Order of two Bloch levels at M in a hexagonal lattice with space group P6₃/mmc

A particle in the infinite continuum has H = −∇² + V, with

V = 0.3 C₁ + 0.3 C₂
C₁ = cos x + cos y + cos(x − y)
C₂ = [sin x − sin y − sin(x − y)] sin z

The coordinates are the phases bᵢ·r of the cell's reciprocal basis, so ∇² = ∂x² + ∂x∂y + ∂y² + 0.5∂z², with energies in units of ħ²b₁²/2m. Reciprocal vectors G = (h, j, l) have integer entries, and |G|² = h² + hj + j² + 0.5l².

At Bloch vector k = (1/2, 0, 0), sector A is even under (x, y, z) → (−x, −x + y, z + π), (x, y, −z + π) and (x, x − y, z). Sector B is even under (x, y, −z + π) and (x, x − y, −z + π), and odd under (−x, −x + y, z + π). Bound their lowest levels, E_A and E_B, and Δ = E_B − E_A.

Bounds are rounded outwards (lower ones down, upper ones up). Percentages, and bounds on Δ for this V, come from the printed numbers.

Term by term V ≥ −(0.3×3 + 0.3×3) = −1.8, and subdividing the cell proves V ≥ v = −1.23.

Sector A has symmetrized waves of kinetic energy 0.25, 0.75, 0.75, …, of which nine are needed.

function | kinetic energy t | mean square
f₁ = cos(x/2) | 0.25 | 1/2
f₂ = sin(x/2) sin z | 0.75 | 1/4
f₃ = cos(x/2 − y) | 0.75 | 1/2
f₄ = cos(3x/2 − y) + cos(x/2 + y) | 1.75 | 1
f₅ = cos(3x/2) | 2.25 | 1/2
f₆ = sin(3x/2 − y) sin z + sin(x/2 + y) sin z | 2.25 | 1/2
f₇ = sin(3x/2) sin z | 2.75 | 1/4
f₈ = cos(3x/2 − 2y) + cos(x/2 − 2y) | 3.25 | 1
f₉ = sin(3x/2 − 2y) sin z − sin(x/2 − 2y) sin z | 3.75 | 1/2

C₁f₁ = (1/2) f₁ + f₃ + (1/2) f₄ + (1/2) f₅
C₂f₁ = (1/2) f₂ − (1/2) f₆ + (1/2) f₇
Vf₁ = 0.15 f₁ + 0.15 f₂ + 0.3 f₃ + 0.15 f₄ + 0.15 f₅ − 0.15 f₆ + 0.15 f₇
C₁f₃ = f₁ + (1/2) f₄ + (1/2) f₈
C₂f₃ = −f₂ + (1/2) f₆ − (1/2) f₉
Vf₃ = 0.3 f₁ − 0.3 f₂ + 0.15 f₄ + 0.15 f₆ + 0.15 f₈ − 0.15 f₉

So f₁ has energy θ = 0.25 + 0.15 = 0.4, and squared couplings (after normalization) w₂ = 0.15²/2 = 0.01125, w₃ = 0.3² = 0.09, w₄ = 0.15²×2 = 0.045, w₅ = 0.15² = 0.0225, w₆ = 0.15² = 0.0225 and w₇ = 0.15²/2 = 0.01125. Orthogonal to f₁ and f₃, H ≥ t + v ≥ 0.75 − 1.23 = −0.48. So E = −0.547 is a lower bound if the Schur complement of H − E on f₁ and f₃ is nonnegative. Each other function lowers that by at most the product of its couplings over t + v − E, which leaves 1/2 × [[a, b], [b, c]], with
a = 0.947 − 0.01125/0.067 − 0.045/1.067 − 0.045/1.567 − 0.01125/2.067 ≥ 0.7027
c = 1.297 − 0.045/0.067 − 0.045/1.067 − 0.0225/1.567 − 0.045/2.567 − 0.0225/3.067 ≥ 0.5439
|b| = |0.3 + 0.0225/0.067 − 0.045/1.067 + 0.0225/1.567| ≤ 0.6081
As a > 0 and ac ≥ b², E_A ≥ −0.547. From above, f₁ + u f₃ has energy (0.4 + 0.6 u + 0.75 u²)/(1 + u²), and u = −0.57 gives E_A ≤ 0.228.

Sector B starts at t = 0.25, 0.75, 1.25, …, of which twelve are needed.

function | t | mean square
g₁ = sin(x/2) | 0.25 | 1/2
g₂ = cos(x/2) sin z | 0.75 | 1/4
g₃ = cos(x/2 − y) sin z | 1.25 | 1/4
g₄ = sin(3x/2 − y) + sin(x/2 + y) | 1.75 | 1
g₅ = sin(3x/2) | 2.25 | 1/2
g₆ = cos(3x/2 − y) sin z + cos(x/2 + y) sin z | 2.25 | 1/2
g₇ = sin(x/2) cos 2z | 2.25 | 1/4
g₈ = cos(3x/2) sin z | 2.75 | 1/4
g₉ = sin(3x/2 − 2y) − sin(x/2 − 2y) | 3.25 | 1
g₁₀ = sin(3x/2 − y) cos 2z + sin(x/2 + y) cos 2z | 3.75 | 1/2
g₁₁ = cos(3x/2 − 2y) sin z + cos(x/2 − 2y) sin z | 3.75 | 1/2
g₁₂ = sin(3x/2 − 2y) cos 2z − sin(x/2 − 2y) cos 2z | 5.25 | 1/2

C₁g₁ = −(1/2) g₁ + (1/2) g₄ + (1/2) g₅
C₂g₁ = (1/2) g₂ − g₃ + (1/2) g₆ − (1/2) g₈
Vg₁ = −0.15 g₁ + 0.15 g₂ − 0.3 g₃ + 0.15 g₄ + 0.15 g₅ + 0.15 g₆ − 0.15 g₈
C₁g₃ = g₂ + (1/2) g₆ + (1/2) g₁₁
C₂g₃ = −(1/2) g₁ + (1/4) g₄ + (1/2) g₇ − (1/4) g₉ − (1/4) g₁₀ + (1/4) g₁₂
Vg₃ = −0.15 g₁ + 0.3 g₂ + 0.075 g₄ + 0.15 g₆ + 0.15 g₇ − 0.075 g₉ − 0.075 g₁₀ + 0.15 g₁₁ + 0.075 g₁₂

Here θ = 0.25 − 0.15 = 0.1, and w₂ = 0.15²/2 = 0.01125, w₃ = 0.3²/2 = 0.045, w₄ = 0.15²×2 = 0.045, w₅ = 0.15² = 0.0225, w₆ = 0.15² = 0.0225 and w₈ = 0.15²/2 = 0.01125. Keeping g₁ and g₃, with E = −0.574 below 0.75 − 1.23:
a = 0.674 − 0.01125/0.094 − 0.045/1.094 − 0.045/1.594 − 0.01125/2.094 ≥ 0.4795
c = 0.912 − 0.045/0.094 − 0.01125/1.094 − 0.03375/1.594 − 0.01125/2.594 − 0.028125/3.094 − 0.005625/4.594 ≥ 0.3871
|b| = |−0.15 − 0.0225/0.094 − 0.0225/1.094 − 0.0225/1.594| ≤ 0.4241
As a > 0 and ac ≥ b², E_B ≥ −0.574. From above, g₁ + u g₃ has energy (0.1 − 0.3 u + 0.625 u²)/(1 + 0.5 u²), and u = 0.25 gives E_B ≤ 0.063.

So far −0.802 ≤ Δ ≤ 0.61, which leaves the order open. Now let P project on a sector's n functions of least kinetic energy, listed above or not. Ritz's upper bound ignores the rest. Schur's lower bound keeps the couplings to them, but lowers V to −1.23 among them. Aronszajn's lowers W = V + 1.23 ≥ 0 to WP(PWP)⁻¹PW, and also bounds the second level, which Temple's inequality needs.

sector | n | Ritz (upper) | Schur | Aronszajn | Temple | (upper − best lower)/splitting | time
A | 1 | 0.40 | −0.60 | −0.52 | no bound | 824% | 5 ms
A | 3 | 0.14 | 0.01 | 0.03 | −0.62 | 98% | 5 ms
A | 7 | 0.087 | 0.066 | 0.068 | −0.010 | 17% | 5 ms
A | 18 | 0.07355 | 0.07327 | 0.07328 | 0.07034 | 0.24% | 6 ms
A | 40 | 0.07331733 | 0.07331654 | 0.07331656 | 0.07329988 | 0.00069% | 8 ms
B | 1 | 0.10 | −0.51 | −0.49 | no bound | 528% | 5 ms
B | 3 | 0.04 | −0.13 | −0.11 | −0.23 | 134% | 5 ms
B | 7 | −0.024 | −0.048 | −0.045 | −0.081 | 19% | 5 ms
B | 18 | −0.03808 | −0.03847 | −0.03845 | −0.04058 | 0.33% | 6 ms
B | 40 | −0.03839256 | −0.03839304 | −0.03839303 | −0.03839924 | 0.00042% | 9 ms

Hence −0.11171036 ≤ Δ ≤ −0.11170912, and B is lower. Among all the levels at this k (uncertified), E_A is band 2 and E_B is band 1.

First-order perturbation theory gives Δ = −0.3. Second order gives 0.4 − 0.10125/0.5 − 0.045/1.5 − 0.045/2 − 0.01125/2.5 ≈ 0.1405 for A, which is provably too high, by about 60% of |Δ|. For B it gives 0.1 − 0.01125/0.5 − 0.045/1 − 0.045/1.5 − 0.045/2 − 0.01125/2.5 ≈ −0.0245, which is provably too high, by about 12% of |Δ|.

With λV in place of V, the two unrounded second-order sums predict Δ ≈ −0.3 λ + 0.135 λ².

λ | predicted | certified Δ
−1 | 0.435 | [0.373, 0.374]
0.25 | −0.0666 | [−0.0652, −0.0651]
0.5 | −0.116 | [−0.106, −0.105]
1 | −0.165 | [−0.112, −0.111]
2 | −0.0600 | [−0.0548, −0.0547]
4 | 0.960 | [−0.0116, −0.0115]